The magnetization curve of the spin-1 Heisenberg chain with single-ion anisotropy

Each site n ∈ ℤ has a spin Sₙ of length 1 (ħ = 1), and

H = H₀ − h Sᶻ_total, with H₀ = Σₙ [Sₙ·Sₙ₊₁ + 2 (Sᶻₙ)²].

Bound M, the ground state's Sᶻ per site, for h ≥ 0.

Bounds on energies, M and h are rounded outwards (lower ones down, upper ones up). Widths come from the printed bounds.

Let e(h) be the ground-state energy per site. At h = 1, the translates of

K = 0.15 S₁·S₂ + 0.35 S₂·S₃ + 0.35 S₃·S₄ + 0.15 S₄·S₅ + 0.1 (Sᶻ₁)² + 0.55 (Sᶻ₂)² + 0.7 (Sᶻ₃)² + 0.55 (Sᶻ₄)² + 0.1 (Sᶻ₅)² − 0.05 Sᶻ₁ − 0.25 Sᶻ₂ − 0.4 Sᶻ₃ − 0.25 Sᶻ₄ − 0.05 Sᶻ₅

add up to H. The lowest sectors of K begin at −0.451 for total Sᶻ = −1 (45 states), −0.610 for 0 (51), −0.608 for 1 (45) and −0.504 for 2 (30). So e(1) ≥ −0.610.

Below, L ≤ e comes in the same way from clusters of up to seven spins, with optimized weights. These are separate certificates, which are not printed, and L(1) = −0.59 improves on the bound from K. A matrix-product state with ⟨H₀⟩ ≤ ε and magnetization m (both rounded safely) gives e ≤ U = ε − hm, rounded up. Reversing all spins shows that M ≥ 0 for h > 0. A ground state at h is a trial state at h′, so (h′ − h)M ≤ U(h) − L(h′), and the best h′ on each side gives the last column. A cluster certificate proves M = 1 for h > 6.001.

h | ε | m | U | L | proved M
0 | −0.5324 | 0 | −0.5324 | −0.547 | within ±0.044
0.5 | −0.5324 | 0 | −0.5324 | −0.554 | 0 to 0.12
1 | −0.4505 | 0.1139 | −0.5644 | −0.59 | 0.02 to 0.21
1.5 | −0.3498 | 0.1947 | −0.6418 | −0.666 | 0.10 to 0.29
2 | −0.2167 | 0.2708 | −0.7583 | −0.785 | 0.18 to 0.36
2.5 | −0.0513 | 0.3444 | −0.9123 | −0.935 | 0.25 to 0.44
3 | 0.1438 | 0.4153 | −1.1021 | −1.129 | 0.33 to 0.50
3.5 | 0.3658 | 0.4837 | −1.3271 | −1.349 | 0.39 to 0.57
4 | 0.616 | 0.5504 | −1.5856 | −1.61 | 0.47 to 0.63
4.5 | 0.9043 | 0.6182 | −1.8776 | −1.898 | 0.53 to 0.70
5 | 1.2555 | 0.6921 | −2.205 | −2.224 | 0.61 to 0.76
5.5 | 1.7329 | 0.7828 | −2.5725 | −2.584 | 0.69 to 0.86
6 | 3.00001 | 1 | −2.99999 | −3.00001 | 0.83 to 1
6.5 | 3 | 1 | −3.5 | −3.5 | 1

The trial states stay at m ≈ 0 from h = 0 to 0.5, but with U − L up to 0.0216 there, M is held only loosely. The trial state at h = 0 has, averaged over n, ⟨Sₙ·Sₙ₊₁⟩ = −0.989 and ⟨(Sᶻₙ)²⟩ = 0.228.

At h = 0.5, the rows 0 and 1 give (−0.547 + 0.5324)/0.5 ≤ M ≤ (−0.5324 + 0.59)/0.5. That interval depends on the cluster as follows. The row S₁…S₅ beats the −0.610 of K on the same cluster, because K has simple weights in place of the optimal ones.

cluster | L(0) | L(1) | M(0.5) | width, as a part of saturation | time
S₁S₂ | −1.00001 | −1.00001 | 0 to 0.94 | 94% | 0.03 s
S₁S₂S₃ | −0.667 | −0.684 | 0 to 0.31 | 31% | 0.05 s
S₁…S₄ | −0.601 | −0.63 | 0 to 0.20 | 20% | 0.08 s
S₁…S₅ | −0.57 | −0.608 | 0 to 0.16 | 16% | 0.4 s
S₁…S₆ | −0.556 | −0.597 | 0 to 0.13 | 13% | 1 s
up to 7 spins | −0.547 | −0.59 | 0 to 0.12 | 12% | 4 s

The rounded table can't prove an exactly flat plateau, but it limits how wide one can be. A state of magnetization M has ⟨H₀⟩ ≥ L + hM for every row of the first table. To be a ground state it must lie at or below every trial energy, which is possible only between the fields listed here for chosen values of M.

M | ⟨H₀⟩ ≥ | lowest h | highest h
0 | −0.547 | 0 | (−0.4505 + 0.547)/0.1139 ≤ 0.85
1/2 | 0.401 | (0.401 − 0.1438)/(0.5 − 0.4153) ≥ 3.03 | (0.9043 − 0.401)/(0.6182 − 0.5) ≤ 4.26